Replacing the long-range repulsion in decapentaene by a short-range lower bound

The molecule is C₁₀H₁₂, with the SMILES C=CC=CC=CC=CC=C. Its 10 carbons, numbered in that order, have one π orbital each, and the nine bonds are 1–2–…–10. The Hamiltonian is H = −Σ tᵢⱼhᵢⱼ + U Σ nᵢ↑nᵢ↓ + Σ Vᵢⱼ(nᵢ − 1)(nⱼ − 1), where hᵢⱼ = Σσ (c†ᵢσ cⱼσ + h.c.) hops along a bond. The hopping tᵢⱼ is 2.2 eV on 2–3, 4–5, 6–7 and 8–9, and 2.6 eV on the other bonds, with U = 11.26 eV. The geometry is idealized as flat, with bonds of 1.4 Å and 120° angles; 1–2–3–4, 2–3–4–5, 3–4–5–6, 4–5–6–7, 5–6–7–8, 6–7–8–9 and 7–8–9–10 are trans. The last sum has each pair of atoms once. At r Å apart, Vᵢⱼ is Ohno's form U/√(1 + (Ur/14.4)²) rounded to 0.01 eV, which at the shortest distances gives 7.59 eV at 1.40 Å, 5.25 eV at 2.425 Å and 3.67 eV at 3.704 Å.

E₀ is the lowest energy of this finite Pariser–Parr–Pople model with 10 π electrons. How much of the repulsion can a short-range model keep, while staying below it as an operator?

Bounds are rounded outwards (lower ones down, upper ones up), and the uniform repulsion W is rounded down. Errors come from the printed numbers.

Up to one-body terms the repulsion is ½Σᵢⱼ Vᵢⱼnᵢnⱼ, with Vᵢᵢ = U. Its rows for inequivalent atoms are:
atom 1: 11.26, 7.59, 5.25, 3.67, 2.87, 2.31, 1.95, 1.67, 1.47, 1.31
atom 2: 7.59, 11.26, 7.59, 5.25, 3.67, 2.87, 2.31, 1.95, 1.67, 1.47
atom 3: 5.25, 7.59, 11.26, 7.59, 5.25, 3.67, 2.87, 2.31, 1.95, 1.67
atom 4: 3.67, 5.25, 7.59, 11.26, 7.59, 5.25, 3.67, 2.87, 2.31, 1.95
atom 5: 2.87, 3.67, 5.25, 7.59, 11.26, 7.59, 5.25, 3.67, 2.87, 2.31

Put xᵢ = nᵢ − 1, so that Σxᵢ = 0; all eigenvalues below are on such neutral vectors. If V − W is positive semidefinite on them, dropping ½x·(V − W)x can only lower the energy. This is Onsager's argument, and it leaves the repulsion W and a one-body potential. The simpler model's ground state, tried in the full H, also gives an upper bound. A uniform on-site W can be as large as V's least eigenvalue, 2.431 eV, whose charge pattern is (0.03, −0.11, 0.26, −0.41, 0.50, −0.50, 0.41, −0.26, 0.11, −0.03). With W = 2.43 eV, the dropped term's mean in H's numerical ground state is spread over V's eigenvectors as follows.

eigenvalue v | ⟨x²⟩ along it | ½(v − 2.43)⟨x²⟩
2.431 | 0.7005 | 0.0004
2.433 | 0.6361 | 0.001
2.639 | 0.5810 | 0.061
3.151 | 0.4982 | 0.180
4.073 | 0.5586 | 0.459
5.813 | 0.2644 | 0.447
8.445 | 0.1713 | 0.515
13.827 | 0.0963 | 0.549
22.162 | 0.0367 | 0.362

A small semidefinite program then chooses, for each of three ranges, a W that is positive semidefinite on neutral vectors and makes that mean nearly least, and V − W ⪰ 0 is checked exactly after rounding. The table has one entry of each symmetry class where some W isn't 0.

atom or pair | V | W on-site | W up to one bond | W up to two bonds
1 | 11.26 | 5.27 | 6.55 | 8.70
2 | 11.26 | 1.16 | 4.58 | 7.33
3 | 11.26 | 3.10 | 2.79 | 6.34
4 | 11.26 | 2.10 | 3.95 | 5.16
5 | 11.26 | 2.49 | 3.36 | 6.05
1–2 | 7.59 | 0 | 2.17 | 4.47
2–3 | 7.59 | 0 | 0.73 | 3.30
3–4 | 7.59 | 0 | 0.42 | 2.21
4–5 | 7.59 | 0 | 1.17 | 2.29
5–6 | 7.59 | 0 | 0.35 | 2.70
1–3 | 5.25 | 0 | 0 | 1.80
2–4 | 5.25 | 0 | 0 | 0.68
3–5 | 5.25 | 0 | 0 | 0.81
4–6 | 5.25 | 0 | 0 | 0.70

Each interacting model's energy is certified by Barta's inequality in Lieb's cone of spin-reflection-positive states, in about 0.4 s. The best determinant found, which breaks spin symmetry with |n↑ − n↓| up to 0.21, gives −19.607 eV, which is 1.609 eV above the last row's upper bound. Errors are measured from that bound, as shares of this correlation energy.

W | largest eigenvalue of V − W | dropped term's mean in H's state | Σ⟨nᵢ↑nᵢ↓⟩ in the simpler model | E₀ ≥ | E₀ ≤ | lower bound's error
none (Hartree) | 22.16 | 6.879 | 2.50 | −29.801 | −19.283 | 534%
uniform on-site | 19.73 | 2.574 | 2.07 | −24.249 | −20.559 | 189%
on-site | 19.43 | 1.969 | 1.99 | −23.564 | −20.658 | 146%
up to one bond | 16.03 | 1.326 | 1.93 | −22.740 | −20.941 | 95%
up to two bonds | 8.67 | 0.406 | 1.82 | −21.645 | −21.191 | 27%
all of V | 0.00 | 0.000 | 1.77 | −21.217 | −21.216 | –

Cutting V off in the fluctuations x, while keeping the one-body potential, isn't safe. Taking U alone or U and the bonds' Vᵢⱼ as W leaves least eigenvalues of −8.83 and −9.69 eV in V − W, and gives energies of about −12.201 and −24.409 eV, the first of which is above E₀.